A quantum Hall bilayer at total filling 4/5 of graphene's N = 3 Landau level, with bare Coulomb repulsion

Spin-polarized electrons, half in each of two infinite planes, are confined to graphene's N = 3 Landau level, at total filling ν = 4/5, with no tunnelling. Lengths are in magnetic lengths ℓ, and energies in e²/ℓ. The pair potential is v(r) = 1/r, with transform v̂(k) = 2π/k. The level's form factor is F = 1 − (5/4)x + (1/4)x² − (1/96)x³, with x = k². Between the layers it is v_o = v(√(r² + d²)), for separations d = 0.3, 1 and 3. We bound ε, the least interaction energy per particle less the uniform mean field, in this projected model.

Bounds are rounded outwards: lower ones and their terms down, and upper ones (the trial states' energies) up. Gaps and percentages come from the printed numbers.

A particle has on average aₘ ≥ 0 partners of relative angular momentum m in its own layer, and bₘ ≥ 0 in the other. The guiding centres Rⱼ have three nonnegative structure factors s = ⟨|Σⱼσⱼ exp(ik·Rⱼ)|²⟩/N, averaged over angles. In s₊, σ = 1 and the mean density's peak is removed; in s₋, σ = ±1 by layer; and in sₓ, σ flips the layer. With [f] = ∫s f exp(−x/2) dx, x = k² and Laguerre's Lₘ(x),

aₘ = 4/5 − 2(−1)ᵐ + ([Lₘ]₊ + [Lₘ]₋)/2, bₘ = 4/5 + ([Lₘ]₊ − [Lₘ]₋)/2, [Lₘ]ₓ = (−1)ᵐ(2 − bₘ).

The last relation holds because swapping a pair's labels is, by the statistics, swapping its positions. Likewise aₘ = 0 for even m. With U_± = F²(v̂ ± v̂_o)/(8π), ε = ε₀ + ([U₊]₊ + [U₋]₋)/2, where ε₀ = −½∫(U₊ + U₋) exp(−x/2) dx = −0.31517, rounded down. Since s ≥ 0, any W ≤ U has [W] ≤ [U], and any Y ≥ 0 has [Y] ≥ 0. A certificate is a W whose moment the constraints bound from below. Interval arithmetic proves each inequality for all x > 0.

d = 0.3.
W₊ = 0.01074L₀ − 0.000005L₁ + 0.006465L₂ − 0.000005L₃ + 0.00582L₄ + 0.0064L₅ + 0.003325L₆ + 0.00013L₇ = 0.03287 − 0.08905x + 0.157975x²/2 − 0.158325x³/6 + 0.092245x⁴/24 − 0.02908x⁵/120 + 0.004235x⁶/720 − 0.00013x⁷/5040 ≤ U₊
W₋ = 0.01007L₀ + 0.000005L₁ + 0.005565L₂ + 0.000005L₃ + 0.00583L₄ + 0.0064L₅ + 0.003325L₆ + 0.00014L₇ = 0.03134 − 0.0874x + 0.157375x²/2 − 0.158725x³/6 + 0.092605x⁴/24 − 0.02929x⁵/120 + 0.004305x⁶/720 − 0.00014x⁷/5040 ≤ U₋
Y = 0.00002L₀ − 0.00001L₁ + 0.00002L₂ − 0.00001L₃ + 0.00001L₄ − 0.00001L₇ = 0.00002 + 0.00003x − 0.00016x²/2 + 0.00032x³/6 − 0.00034x⁴/24 + 0.00021x⁵/120 − 0.00007x⁶/720 + 0.00001x⁷/5040 ≥ 0

x | 0.5 | 1 | 1.1 | 1.8 | 4 | 5.6 | 5.7 | 7.3
U₊ | 0.1217 | 0.00005 | 0.0031 | 0.0780 | 0.0860 | 0.00002 | 0.0007 | 0.1753
W₊ | 0.0050 | 0.00003 | 0.0006 | 0.0106 | 0.0111 | −0.0006 | 0.0006 | 0.0797
U₋ | 0.0129 | 7×10⁻⁶ | 0.0005 | 0.0155 | 0.0251 | 6×10⁻⁶ | 0.0003 | 0.0674
W₋ | 0.0042 | −0.0002 | 0.0005 | 0.0108 | 0.0096 | −0.0062 | −0.0053 | 0.0672
Y | 0.00002 | 0.00001 | 9×10⁻⁶ | 7×10⁻⁶ | 0.0001 | 0.0001 | 0.0001 | 0.0003

So [W₊]₊ + [W₋]₋ − [Y]ₓ = 0.07598 − 0.06574ν + 0.00069b₀ + 0.00092b₂ + 0.0128a₅ + 0.00027a₇, and ε ≥ −0.31517 + 0.01169 = −0.30348.

d = 1.
W₊ = 0.01621L₀ + 0.009255L₂ − 0.000005L₃ + 0.00881L₄ + 0.009995L₅ + 0.00535L₆ + 0.000445L₇ = 0.05006 − 0.138925x + 0.251645x²/2 − 0.25776x³/6 + 0.15461x⁴/24 − 0.05144x⁵/120 + 0.008465x⁶/720 − 0.000445x⁷/5040 ≤ U₊
W₋ = 0.01585L₀ + 0.008775L₂ + 0.000005L₃ + 0.00882L₄ + 0.010005L₅ + 0.00536L₆ + 0.000455L₇ = 0.04927 − 0.138215x + 0.251715x²/2 − 0.25846x³/6 + 0.15517x⁴/24 − 0.05172x⁵/120 + 0.008545x⁶/720 − 0.000455x⁷/5040 ≤ U₋
Y = 0.00003L₀ + 0.00001L₂ − 0.00001L₃ + 0.00001L₄ − 0.00001L₅ + 0.00001L₆ − 0.00001L₇ = 0.00003 + 0.00003x − 0.00012x²/2 + 0.00022x³/6 − 0.00024x⁴/24 + 0.00016x⁵/120 − 0.00006x⁶/720 + 0.00001x⁷/5040 ≥ 0

x | 0.5 | 1 | 2.2 | 4 | 5.9 | 6.2 | 6.8 | 10
U₊ | 0.1004 | 0.00004 | 0.0876 | 0.0631 | 0.0040 | 0.0155 | 0.0634 | 0.7834
W₊ | 0.0071 | 0.00002 | 0.0261 | 0.0150 | 0.0026 | 0.0154 | 0.0600 | 0.7112
U₋ | 0.0341 | 0.00002 | 0.0552 | 0.0480 | 0.0033 | 0.0131 | 0.0547 | 0.7198
W₋ | 0.0066 | −0.0001 | 0.0262 | 0.0142 | −0.0010 | 0.0112 | 0.0545 | 0.6956
Y | 0.00003 | 0.00003 | 0.00002 | 0.00003 | 0.00004 | 0.0001 | 0.0001 | 0.0008

So [W₊]₊ + [W₋]₋ − [Y]ₓ = 0.11488 − 0.10012ν + 0.00039b₀ + 0.00049b₂ + 0.02a₅ + 0.0009a₇, and ε ≥ −0.3152 + 0.0173 = −0.2979.

d = 3.
W₊ = 0.01653L₀ − 0.000005L₁ + 0.009185L₂ − 0.000005L₃ + 0.009065L₄ + 0.01036L₅ + 0.00558L₆ + 0.00051L₇ = 0.05122 − 0.14346x + 0.26157x²/2 − 0.269305x³/6 + 0.162415x⁴/24 − 0.05455x⁵/120 + 0.00915x⁶/720 − 0.00051x⁷/5040 ≤ U₊
W₋ = 0.01653L₀ + 0.000005L₁ + 0.009185L₂ + 0.000005L₃ + 0.009075L₄ + 0.01037L₅ + 0.00559L₆ + 0.00052L₇ = 0.05128 − 0.14372x + 0.26212x²/2 − 0.270005x³/6 + 0.162975x⁴/24 − 0.05483x⁵/120 + 0.00923x⁶/720 − 0.00052x⁷/5040 ≤ U₋
Y = 0.00002L₀ − 0.00001L₁ + 0.00001L₂ − 0.00001L₃ + 0.00001L₄ − 0.00001L₅ + 0.00001L₆ − 0.00001L₇ = 0.00001 + 0.00004x − 0.00012x²/2 + 0.00022x³/6 − 0.00024x⁴/24 + 0.00016x⁵/120 − 0.00006x⁶/720 + 0.00001x⁷/5040 ≥ 0

x | 0.5 | 1 | 1.5 | 2 | 4 | 6.2 | 6.6 | 10
U₊ | 0.07533 | 0.00003 | 0.02530 | 0.06102 | 0.05569 | 0.01431 | 0.04053 | 0.7516
W₊ | 0.00698 | −0.00001 | 0.00976 | 0.02290 | 0.01468 | 0.01318 | 0.04042 | 0.7220
U₋ | 0.05921 | 0.00003 | 0.02405 | 0.05929 | 0.05542 | 0.01429 | 0.04050 | 0.7515
W₋ | 0.00697 | −0.00003 | 0.00976 | 0.02291 | 0.01464 | 0.01311 | 0.04035 | 0.7215
Y | 0.00002 | 0.00002 | 0.00002 | 0.00002 | 0.00005 | 0.00009 | 0.00012 | 0.00092

So [W₊]₊ + [W₋]₋ − [Y]ₓ = 0.11778 − 0.10244ν + 0.00002b₀ + 0.00001b₂ + 0.02073a₅ + 0.00103a₇, and ε ≥ −0.31517 + 0.01791 = −0.29726.

Upper bounds come from Hartree–Fock states. In a coherent one every electron is in the layers' even superposition, and in a staggered one each layer has its own shifted copy of the pattern.

State | d = 0.3 | d = 1 | d = 3
coherent uniform occupation | −0.2292 | −0.202 | −0.1730
coherent stripes | −0.2658 (period 6.5) | −0.236 (period 6.6) | −0.2022 (period 6.6)
coherent triangular Wigner crystal | −0.2683 (of holes) | −0.239 (of holes) | −0.2042 (of holes)
coherent triangular crystal of 2-particle bubbles | −0.2702 (of holes) | −0.240 (of holes) | −0.2055 (of holes)
coherent triangular crystal of 3-particle bubbles | −0.2604 (of holes) | −0.232 (of holes) | −0.1994 (of holes)
coherent triangular crystal of 4-particle bubbles | −0.2467 (of holes) | −0.220 (of holes) | −0.1905 (of holes)
staggered stripes | −0.2579 (period 9.4) | −0.256 (period 6.8) | −0.2558 (period 6.7)
staggered triangular Wigner crystal | −0.2310 | −0.226 | −0.2242
staggered square Wigner crystal | −0.2399 | −0.232 | −0.2295
staggered square crystal of 2-particle bubbles | −0.2503 | −0.249 | −0.2489

Optimized lower bounds follow, first from the pair constraints up to a given m, and last with one group of them left out.

Constraints | d = 0.3 | d = 1 | d = 3 | Time
s ≥ 0 alone | −0.3152 | −0.316 | −0.3152 | –
m ≤ 1 | −0.3152 | −0.316 | −0.3152 | 0.2 s
m ≤ 3 | −0.3152 | −0.316 | −0.3152 | 0.2 s
m ≤ 5 | −0.3107 | −0.310 | −0.3091 | 0.2 s
m ≤ 7 | −0.3034 | −0.298 | −0.2971 | 0.3 s
m ≤ 11 | −0.3027 | −0.297 | −0.2958 | 0.4 s
m ≤ 15 | −0.3027 | −0.297 | −0.2956 | 0.6 s
m ≤ 19 | −0.3027 | −0.297 | −0.2956 | 1 s
m ≤ 19 without the statistics' zeros | −0.3027 | −0.298 | −0.2969 | –
m ≤ 18 without aₘ ≥ 0 | −0.3142 | −0.314 | −0.3140 | –
m ≤ 19 without bₘ ≥ 0 | −0.3029 | −0.297 | −0.2956 | –
m ≤ 19 without sₓ ≥ 0 | −0.3027 | −0.297 | −0.2956 | –

With gaps relative to the best trial energy:
At d = 0.3, −0.3027 ≤ ε ≤ −0.2702 (12%).
At d = 1, −0.297 ≤ ε ≤ −0.256 (16%).
At d = 3, −0.2956 ≤ ε ≤ −0.2558 (16%).

The first amplitudes at the relaxations' optima are uncertified, and 0 means under 0.0005.

m | 0 | 1 | 2 | 3 | 4 | 5 | 6 | 7
pseudopotential Vₘ in a layer | 0.470 | 0.349 | 0.345 | 0.310 | 0.306 | 0.282 | 0.247 | 0.214
d = 0.3, Vₘ across | 0.426 | 0.340 | 0.323 | 0.298 | 0.284 | 0.262 | 0.236 | 0.212
d = 0.3, aₘ | 0 | 1.94 | 0 | 0 | 0 | 0 | 0 | 3.40
d = 0.3, bₘ | 0 | 1.29 | 0 | 3.02 | 0.29 | 1.63 | 0.15 | 1.01
d = 1, Vₘ across | 0.350 | 0.305 | 0.283 | 0.264 | 0.248 | 0.231 | 0.214 | 0.199
d = 1, aₘ | 0 | 1.99 | 0 | 0.15 | 0 | 0 | 0 | 2.15
d = 1, bₘ | 0 | 1.26 | 0 | 2.94 | 0 | 1.41 | 1.69 | 0.51
d = 3, Vₘ across | 0.228 | 0.214 | 0.203 | 0.193 | 0.184 | 0.175 | 0.168 | 0.161
d = 3, aₘ | 0 | 2.00 | 0 | 0.18 | 0 | 0 | 0 | 1.97
d = 3, bₘ | 0 | 1.48 | 0 | 1.54 | 1.94 | 0.81 | 1.60 | 0.01